A moment hierarchy for spins 1/2 on a polyhedron of 24 triangles and 4 quadrilaterals

All 18 sites have spin s = 1/2. H = Σ J Sᵢ·Sⱼ over 44 bonds:
J = 1 on the path 1–2–…–18, 1–3, 1–4, 2–4, 2–9, 2–13, 3–8, 3–9, 4–6, 4–7, 5–7, 6–13, 6–14, 7–14, 8–10, 8–14, 8–15, 9–12, 9–13, 10–12, 10–16, 11–16, 12–16, 13–18, 14–18, 15–17, 15–18, 16–18
It has 262,144 states and 8 site symmetries. Enclose its ground-state energy E₀.

Bounds are rounded outwards (lower ones down, upper ones up). Gaps and percentages come from the printed bounds.

Luttinger–Tisza. As a matrix, J + diag(μ) ⪰ 0 for μ = 1 on {1,5,11,17}, 3 on {2,3,6,7,10,12,15,18} and 2 on {4,8,9,13,14,16}. Then H + ½Σ μSᵢ² is a sum of squares, and E₀ ≥ −½Σ μ s(s+1) = −½(4×1×0.75 + 8×3×0.75 + 6×2×0.75) ≥ −15.0000. With s² instead, unentangled states have ⟨H⟩ ≥ −5.0000.

Or split H into solvable pieces and their symmetry images, and add up the minima. S(A) sums the spins on the sites A:
  0.5 S₈·S(3,7,10,15) ≥ −0.5×(1/2)×(2 + 1) = −0.75; likewise S₁₃·S(2,6,12,18)
  0.5 S₉·S(2,3,10,12) ≥ −0.5×(1/2)×(2 + 1) = −0.75; likewise S₁₄·S(6,7,15,18)
  0.5 S(1,2,3,4)² ≥ 0; likewise S(4,5,6,7)², S(10,11,12,16)² and S(15,16,17,18)²
  0.25 S(2,9,13)² ≥ 0.25×(1/2)×(3/2) = 0.1875 [8 images]
Pairs in several pieces get their full J: 2×0.5 = 1 on 2–9, 2–13, 8–9 (and pairs equivalent by symmetry). Subtract the squares' s(s+1) terms, 14×0.75 = 10.5. So E₀ ≥ −2×0.75 − 2×0.75 + 8×0.1875 − 10.5 = −12. Luttinger–Tisza's optimum would make 0.5 S₈·S(3,7,10,15) ≈ −1.50, below its minimum.

Singlets on 1–4, 2–9, 3–8, 5–7, 6–14, 10–16, 11–12, 13–18, 15–17 give E₀ ≤ −9×0.75 = −6.75.

Matrix-product states of spin 1 keeping 10, 30, 100 and 182 multiplets (2 s) certify E₀ ≤ −8.6391, −8.7501, −8.7582 and −8.7582. From below, minimize ⟨H⟩ over moments that obey ⟨O†O⟩ ≥ 0 for O in a growing span of operators, and two commutator conditions that any ground state meets. Quadratics are Sᵢ·Sⱼ, Sᵢ×Sⱼ and the symmetric traceless tensors SᵢᵃSⱼᵇ. Gaps are relative to the best trial energy, −8.7582:
  the identity and the 18 spins, which is Luttinger–Tisza with the best μ (31 moments, <0.1 s): E₀ ≥ −15.0000, gap 71%
  + quadratics on the 44 bonds (349 moments, 0.3 s): E₀ ≥ −9.5983, gap 9.6%
  + quadratics on 112 pairs within distance 2 (1161 moments, 2 s): E₀ ≥ −9.4095, gap 7.4%
  + quadratics on all 153 pairs (1301 moments, 3 s): E₀ ≥ −9.3117, gap 6.3%
  + ⟨[H, Sᵢ·Sⱼ×Sₖ]⟩ = 0 (1301 moments, 2 s): E₀ ≥ −9.2835, gap 6.0%
  + ⟨[O†, [H, O]]⟩ ≥ 0 (1301 moments, 13 s): E₀ ≥ −9.2001, gap 5.0%
So −0.51112 ≤ E₀/18 ≤ −0.48656. Entanglement gains at least −5 + 8.7582 = 3.7582, and the enclosure's width, 0.4419, is 12% of that.

The quadratics gain 5.6883 in reaching −9.3117. That bound falls to −9.4611 (3% of the gain lost) without Sᵢ·Sⱼ, falls to −9.4427 (2% of the gain lost) without Sᵢ×Sⱼ and falls to −9.3333 (under 1% of the gain lost) without the tensors.

Uncertified mean ⟨Sᵢ·Sⱼ⟩ in the last relaxation (trial state in brackets), for 56 of the 153 pairs:
  distance 1: −0.339 (−0.376) on 8 pairs like 1–2, −0.069 (0.180) on 4 pairs like 1–4, 0.074 (0.174) on 4 pairs like 2–3, −0.227 (−0.319) on 8 pairs like 2–4, −0.290 (−0.321) on 8 pairs like 2–9, −0.302 (−0.325) on 8 pairs like 2–13, 0.009 (0.137) on 4 pairs like 8–9
  distance 2: 0.012 (0.134) on 2 pairs like 1–5
  distance 3: −0.114 (−0.157) on 8 pairs like 1–10
  distance 4: 0.086 (0.169) on 2 pairs like 1–11
The pieces' gap of 37% arises as the trial state's unrounded correlations give 0.5 S₈·S(3,7,10,15) ≈ −0.65 against −0.75, 0.5 S₉·S(2,3,10,12) ≈ −0.64 against −0.75, 0.5 S(1,2,3,4)² ≈ 0.46 against 0 and 0.25 S(2,9,13)² ≈ 0.31 against 0.1875.

With ⟨H⟩ at most the trial energy, quadratics and commutators certify that in any ground state ⟨Sᵢ·Sⱼ⟩, averaged over the 4 pairs like 1–4, is in [−0.443, 0.23], which leaves its sign open. Likewise S(S+1) ≤ 4.1, so the total spin is at most 1.